A ground-state mean from energy bounds: the XY model in a field on an open chain of four sites

Each site has a spin ½ with Pauli matrices X, Y, Z, and a string is a product of these. Enclose ⟨O⟩ in any ground state, for
  (a) H = −X₁X₂ − 2X₂X₃ − X₃X₄ − 2Y₁Y₂ − 2Y₂Y₃ − 2Y₃Y₄ − 4X₁ − 4X₂ − 4X₃ − 4X₄
    O = Y₁Y₂ + Y₂Y₃ + Y₃Y₄
  (b) H = −2X₁X₂ − 2X₂X₃ − 2X₃X₄ − Y₁Y₂ − 4Y₂Y₃ − Y₃Y₄ − X₁ − 3X₂ − 3X₃ − X₄
    O = Y₁Y₂ + Y₂Y₃ + Y₃Y₄

Bounds are rounded outwards (lower ones down, upper ones up). Percentages come from the rounded numbers as printed.

(a) For an upper bound, start from the state with X₁ = X₂ = X₃ = X₄ = 1. With c = cos θ and s = sin θ, U = exp(iθG/2) has U†PU = cP + i·sPG if P anticommutes with G. Apply U in turn for
  G = Y₃Z₄, c₁ = 40/41, s₁ = −9/41
  G = Z₂Y₃, c₂ = 40/41, s₂ = −9/41
  G = Z₁Y₂, c₃ = 40/41, s₃ = −9/41
Only products of the fixed strings have nonzero means in the starting state, so ⟨X₁X₂⟩ = ⟨X₃X₄⟩ = c₂ = 40/41, ⟨X₂X₃⟩ = c₁c₃ = 1600/1681, ⟨Y₁Y₂⟩ = −s₃ = 9/41, ⟨Y₂Y₃⟩ = −s₂ = 9/41, ⟨Y₃Y₄⟩ = −s₁ = 9/41, ⟨X₁⟩ = c₃ = 40/41, ⟨X₂⟩ = c₂c₃ = 1600/1681, ⟨X₃⟩ = c₁c₂ = 1600/1681, ⟨X₄⟩ = c₁ = 40/41. This gives ⟨H⟩ = −40/41 − 2·(1600/1681) − 40/41 − 2·(9/41) − 2·(9/41) − 2·(9/41) − 4·(40/41) − 4·(1600/1681) − 4·(1600/1681) − 4·(40/41) ≤ −20.5913.

If K = H + λO has ⟨K⟩ ≥ L in every state, then in a ground state λ⟨O⟩ is at least L minus the trial energy.

For λ = 1, K = −X₁X₂ − 2X₂X₃ − X₃X₄ − Y₁Y₂ − Y₂Y₃ − Y₃Y₄ − 4X₁ − 4X₂ − 4X₃ − 4X₄. On any set of mutually anticommuting strings P, Σ⟨P⟩² ≤ 1, because the operator Σ⟨P⟩P has the mean Σ⟨P⟩² and squares to that same number. These inequalities can be added with weights. The weighted sets
  4 × {Y₁Y₂, X₁}
  3 × {Y₁Y₂, X₂}
  1 × {X₁X₂, Y₂Y₃}
  1 × {Y₂Y₃, X₂}
  3 × {Y₂Y₃, X₃}
  1 × {X₃X₄, Y₂Y₃}
  2 × {X₂X₃, Y₃Y₄}
  1 × {Y₃Y₄, X₃}
  4 × {Y₃Y₄, X₄}
add up to ⟨X₁X₂⟩² + 2⟨X₂X₃⟩² + ⟨X₃X₄⟩² + 7⟨Y₁Y₂⟩² + 6⟨Y₂Y₃⟩² + 7⟨Y₃Y₄⟩² + 4⟨X₁⟩² + 4⟨X₂⟩² + 4⟨X₃⟩² + 4⟨X₄⟩² ≤ 20. By Cauchy–Schwarz, with each squared coupling divided by its coefficient in that sum,
  ⟨K⟩² ≤ 20·(1 + 4/2 + 1 + 1/7 + 1/6 + 1/7 + 16/4 + 16/4 + 16/4 + 16/4) = 8590/21,
so ⟨O⟩ ≥ (−√(8590/21) + 20.5913) ≥ 0.366.

For λ = −3/2, K = −X₁X₂ − 2X₂X₃ − X₃X₄ − (7/2)Y₁Y₂ − (7/2)Y₂Y₃ − (7/2)Y₃Y₄ − 4X₁ − 4X₂ − 4X₃ − 4X₄. The weighted sets
  4 × {Y₁Y₂, X₁}
  3 × {Y₁Y₂, X₂}
  1 × {X₁X₂, Y₂Y₃}
  1 × {Y₂Y₃, X₂}
  3 × {Y₂Y₃, X₃}
  1 × {X₃X₄, Y₂Y₃}
  2 × {X₂X₃, Y₃Y₄}
  1 × {Y₃Y₄, X₃}
  4 × {Y₃Y₄, X₄}
add up to ⟨X₁X₂⟩² + 2⟨X₂X₃⟩² + ⟨X₃X₄⟩² + 7⟨Y₁Y₂⟩² + 6⟨Y₂Y₃⟩² + 7⟨Y₃Y₄⟩² + 4⟨X₁⟩² + 4⟨X₂⟩² + 4⟨X₃⟩² + 4⟨X₄⟩² ≤ 20. By Cauchy–Schwarz,
  ⟨K⟩² ≤ 20·(1 + 4/2 + 1 + (49/4)/7 + (49/4)/6 + (49/4)/7 + 16/4 + 16/4 + 16/4 + 16/4) = 3065/6,
so ⟨O⟩ ≤ (√(3065/6) − 20.5913)/(3/2) ≤ 1.341.

Hence 0.366 ≤ ⟨O⟩ ≤ 1.341, which is 16% of [−3, 3]. Numerically (uncertified) ⟨O⟩ ≈ 0.601.

(b) For an upper bound, take these blocks side by side (unnormalized, with Z = 1 on ↑):
  4|↑↑↑⟩ + 6|↑↑↓⟩ + 7|↑↓↑⟩ + 5|↑↓↓⟩ + 5|↓↑↑⟩ + 7|↓↑↓⟩ + 6|↓↓↑⟩ + 4|↓↓↓⟩ on sites 1, 2 and 3, with ⟨X₁⟩ = ⟨X₂X₃⟩ = 62/63, ⟨X₂⟩ = 58/63, ⟨X₃⟩ = ⟨X₁X₂⟩ = 59/63, ⟨Y₃⟩ = 0, ⟨Y₁Y₂⟩ = 11/63, ⟨Y₂Y₃⟩ = 22/63
  |↑⟩ + |↓⟩ on site 4, with ⟨X₄⟩ = 1, ⟨Y₄⟩ = 0
A term's mean is the product of its parts' means in the blocks. This gives ⟨H⟩ = −2·(59/63) − 2·(62/63) − 2·(59/63) − 11/63 − 4·(22/63) − 62/63 − 3·(58/63) − 3·(59/63) − 1 = −935/63 ≤ −14.8412.

For λ = 1, K = −2X₁X₂ − 2X₂X₃ − 2X₃X₄ − 3Y₂Y₃ − X₁ − 3X₂ − 3X₃ − X₄. The weighted sets
  1 × {X₁}
  2 × {X₂X₃}
  2 × {X₁X₂, Y₂Y₃}
  3 × {Y₂Y₃, X₂}
  3 × {Y₂Y₃, X₃}
  1 × {X₄}
  2 × {X₃X₄, Y₂Y₃}
add up to 2⟨X₁X₂⟩² + 2⟨X₂X₃⟩² + 2⟨X₃X₄⟩² + 10⟨Y₂Y₃⟩² + ⟨X₁⟩² + 3⟨X₂⟩² + 3⟨X₃⟩² + ⟨X₄⟩² ≤ 14. By Cauchy–Schwarz,
  ⟨K⟩² ≤ 14·(4/2 + 4/2 + 4/2 + 9/10 + 1 + 9/3 + 9/3 + 1) = 1043/5,
so ⟨O⟩ ≥ (−√(1043/5) + 14.8412) ≥ 0.398.

For λ = −3/2, K = −2X₁X₂ − 2X₂X₃ − 2X₃X₄ − (5/2)Y₁Y₂ − (11/2)Y₂Y₃ − (5/2)Y₃Y₄ − X₁ − 3X₂ − 3X₃ − X₄. The weighted sets
  3 × {Y₁Y₂, X₁}
  7 × {Y₁Y₂, X₂}
  6 × {X₁X₂, Y₂Y₃}
  2 × {Y₂Y₃, X₂}
  8 × {Y₂Y₃, X₃}
  6 × {X₃X₄, Y₂Y₃}
  6 × {X₂X₃, Y₃Y₄}
  1 × {Y₃Y₄, X₃}
  3 × {Y₃Y₄, X₄}
add up to 6⟨X₁X₂⟩² + 6⟨X₂X₃⟩² + 6⟨X₃X₄⟩² + 10⟨Y₁Y₂⟩² + 22⟨Y₂Y₃⟩² + 10⟨Y₃Y₄⟩² + 3⟨X₁⟩² + 9⟨X₂⟩² + 9⟨X₃⟩² + 3⟨X₄⟩² ≤ 42. By Cauchy–Schwarz,
  ⟨K⟩² ≤ 42·(4/6 + 4/6 + 4/6 + (25/4)/10 + (121/4)/22 + (25/4)/10 + 1/3 + 9/9 + 9/9 + 1/3) = 1225/4,
so ⟨O⟩ ≤ (√(1225/4) − 14.8412)/(3/2) ≤ 1.773.

Hence 0.398 ≤ ⟨O⟩ ≤ 1.773, which is 23% of [−3, 3]. Numerically ⟨O⟩ ≈ 0.727.